Bounds along a uniform stretch of LiHe₂H⁶⁺ (line)

Two electrons move in the continuum around fixed nuclei: Li, He(1), He(2) and H lie on a line in that order, with spacing R. In atomic units Ĥ = h₁ + h₂ + 1/r₁₂ + 17/R, with h = −∇²/2 − 3/r_Li − 2/r_He(1) − 2/r_He(2) − 1/r_H, and the last term of Ĥ is the Coulomb energy among the centres. The point group is C∞v, of whose rotations about the z axis only multiples of 45° are used to sort the states. Enclose the lowest singlet and triplet at R = 0.8, 1.25 and 2, and the two-electron levels between those sizes.

Bounds are rounded outwards (lower ones down, upper ones up), with a²L rounded down and the tangents' coefficients up. Gaps come from the printed numbers.

Certified lower bounds on the lowest few levels of h are:

R | 1σ | 2σ | 3σ | 1π
0.8 | −9.303 | −7.475 | −5.285 | −4.650
1.25 | −7.338 | −6.131 | −4.992 | −3.738
2 | −6.187 | −4.761 | −4.192 | −2.881

The electrons' repulsion is positive, so filling those levels gives a lower bound, called bare. Bazley's bound restores part of the repulsion, by the Cauchy–Schwarz inequality 1/r₁₂ ≥ (Q r₁₂ Q)⁻¹ on a set Q of orbital pairs. Correlated Gaussians give the upper bound. If that lies below Bazley's bound ρ on the next level of the same symmetry (or a later one, if several are treated together), their residual, weighted by the inverse kinetic energy, gives a third lower bound (Temple and Lehmann). The lowest singlet has no node and so is totally symmetric, while for other spins the lower bounds are taken over every symmetry and Gaussians are tried in the likeliest. The leading configurations' weights are uncertified. These first tables omit the Coulomb energy among the centres, and give in brackets the gap to the upper bound as a share of the trial function's mean electron repulsion W.

R | lowest singlet found | W | bare | Bazley | ρ | best enclosure
0.8 | ¹Σ⁺ (1σ)² 95% | 1.330 | −18.606 | −17.209 (5.9%) | −15.451 | [−17.130790, −17.130612] (0.013%)
1.25 | ¹Σ⁺ (1σ)² 81%, 1σ 2σ 16% | 1.070 | −14.676 | −13.394 (6.4%) | −12.543 | [−13.326292, −13.325969] (0.030%)
2 | ¹Σ⁺ (1σ)² 77%, 1σ 2σ 21% | 1.251 | −12.374 | −10.870 (10%) | −10.432 | [−10.742558, −10.742249] (0.025%)

R | lowest triplet found | W | bare | Bazley | ρ | best enclosure
0.8 | ³Σ⁺ 1σ 2σ 99% | 0.804 | −16.778 | −15.957 (2.1%) | −13.761 | [−15.940033, −15.939866] (0.021%)
1.25 | ³Σ⁺ 1σ 2σ 97% | 0.590 | −13.469 | −12.853 (1.6%) | −11.75 | [−12.843826, −12.843559] (0.045%)
2 | ³Σ⁺ 1σ 2σ 95%, 1σ 3σ 4% | 0.435 | −10.948 | −10.487 (2.6%) | −10.074 | [−10.475958, −10.475583] (0.086%)

R | triplet − singlet with Bazley's bounds | with the best
0.8 | [1.173612, 1.269134] | [1.190579, 1.190924]
1.25 | [0.472969, 0.550441] | [0.482143, 0.482733]
2 | [0.255249, 0.394417] | [0.266291, 0.266975]

Scaling lengths by R turns R²Ĥ into a kinetic energy plus R times a fixed potential, so for the total energy R²E is concave. At each size a, adding the centres' unrounded energy gives totals L ≤ E ≤ U. Chords of a²L bound R²E from below, and the trial function, of kinetic energy T, gives the tangent a²T + a(U − T)R from above. U is raised by 0.0001, which covers the rounding of T for R ≥ a/2.

a | singlet [L, U] | T | a²L | tangent | halfway to the next size
0.8 | [4.1192, 4.1195] | 7.1092 | 2.6362 | 4.5499 − 2.3917R | E(1.025) ∈ [1.45, 2.00]
1.25 | [0.2737, 0.2742] | 6.3222 | 0.4276 | 9.8785 − 7.5600R | E(1.625) ∈ [−1.62, −0.91]
2 | [−2.2426, −2.2421] | 6.6959 | −8.9704 | 26.7836 − 17.8760R | —

a | triplet [L, U] | T | a²L | tangent | halfway to the next size
0.8 | [5.3099, 5.3103] | 8.2183 | 3.3983 | 5.2598 − 2.3264R | E(1.025) ∈ [2.17, 2.74]
1.25 | [0.7561, 0.7566] | 6.8034 | 1.1814 | 10.6304 − 7.5585R | E(1.625) ∈ [−1.28, −0.62]
2 | [−1.9760, −1.9754] | 6.3965 | −7.9040 | 25.5860 − 16.7438R | —